Grand potential of free fermions on the bilayer triangular lattice with two types of bond at T = 1/2

The infinite bilayer triangular lattice has sites A and B in each cell (r₁,r₂). With a bare letter meaning cell 0, the bonds of type 1 are the translates of A–A(1,0), A–A(0,1), A–B, B–B(1,0) and B–B(0,1); those of type 2 are the translates of A–A(1,−1) and B–B(1,−1). Spinless fermions hop with the one-particle matrix h, whose elements are −2 on type 1 and −1 on type 2, at zero chemical potential. With Boltzmann's constant 1, bound W = −T ln 2 − Ω, where Ω is the grand potential per site.

Bounds are rounded outwards (lower ones down, upper ones up), and the gaps between them come from the printed numbers.

Over h's eigenvalues ε, Ω = ⟨ε⟩/2 − T⟨ln 2cosh(ε/2T)⟩. So W is the mean of g(x) = (1/2) ln cosh(√x) over the spectrum of x = h². As a sum of T ln(1 + x/ν²) over Matsubara frequencies ν, g has derivatives of alternating sign. The largest absolute row sum of h is 12, so x ≤ 144.

Summing the squares in a row of hᵏ gives the diagonal of h²ᵏ.
h²: 5×2² + 2×1² = 22; h⁴: 22² + 8×8² + 14×4² + 2×1² = 1222; h⁶: 116² + 4×108² + 2×63² + 5×48² + 4×30² + 24×24² + 4×12² + 4×8² + 6×6² + 2×1² = 98044.

For k = 0, 1, …, the moments mₖ = ⟨xᵏ⟩ begin 1, 22, 1222, 98044, 9610822, 1056687892, 124237564444, 15213835290424. The means of (144 − x)xᵏ begin 122, 1946, 77924, 4507514, 327270476, 27925492004.

A Gauss, Radau or Lobatto rule replaces the spectrum by a few weighted nodes with the same moments up to order K, fixing none, one or both ends of x's range as nodes. The others are the roots of a polynomial that is orthogonal under the weight which vanishes at those ends. The rule integrates a Hermite interpolant of g, whose remainder has one sign, so rules with a node at 0 give lower bounds and the others upper bounds.
K = 1: Lobatto gives (61/72) g(0) + (11/72) g(144), so W ≥ 0.863.
   Gauss gives g(22), so W ≤ 1.999.
K = 2: Radau gives (369/611) g(0) + (242/611) g(611/11), so W ≥ 1.338.
   Radau gives 0.9528 g(973/61) + (369/7811) g(144) ≈ 1.573 + 0.267, so W ≤ 1.840.
K = 3: Lobatto gives 0.5097 g(0) + 0.4675 g(5566/139) + 0.02278 g(144) ≈ 0 + 1.3171 + 0.1288, so W ≥ 1.445.
   Gauss, from the roots of 123x² − 11860x + 110614, gives 0.84717 g(10.462) + 0.15283 g(85.961) ≈ 1.0771 + 0.6555, so W ≤ 1.733.
K = 4: Radau, from the roots of 55307x² − 7635693x + 177649879, gives 0.4348 g(0) + 0.49843 g(29.621) + 0.06673 g(108.4) ≈ 0 + 1.1836 + 0.3243, so W ≥ 1.507.
   Radau, from the roots of 476651x² − 33189717x + 224956039, gives 0.7574 g(7.609) + 0.2281 g(62.02) + 0.01449 g(144) ≈ 0.784 + 0.819 + 0.082, so W ≤ 1.685.

Gaps are relative to the last row's midpoint, W ≈ 1.60, and some odd K are skipped.
K | W ≥ | W ≤ | gap/W
5 | 1.539 | 1.655 | 7.3%
6 | 1.564 | 1.640 | 4.8%
7 | 1.576 | 1.628 | 3.3%
8 | 1.583 | 1.620 | 2.3%
10 | 1.592 | 1.611 | 1.2%
12 | 1.5965 | 1.6056 | 0.57%
14 | 1.5987 | 1.6034 | 0.29%
16 | 1.5998 | 1.6023 | 0.16%
18 | 1.6003 | 1.6017 | 0.088%
20 | 1.60065 | 1.60137 | 0.045%
These rules and 20 exact moments took 0.2 s. The high-temperature series begins 11/2 − 611/12 + 49022/45 − 81691987/2520 ≈ −31373, with growing terms. At K = 8, knowing only x ≤ 288 gives W ≤ 1.625, and having no ceiling W ≤ 1.628, which multiply the gap by 1.1 and 1.2.

The derivatives of ½√x tanh(√x/2T) and of √x alternate too. At K = 20, the first gives the energy −1.8835 ≤ ⟨H − μN⟩ ≤ −1.8792 per site, hence for the entropy s = (⟨H − μN⟩ − Ω)/T, 0.127 ≤ s ≤ 0.138. The second gives −1.923 ≤ Ω ≤ −1.893 at T = 0.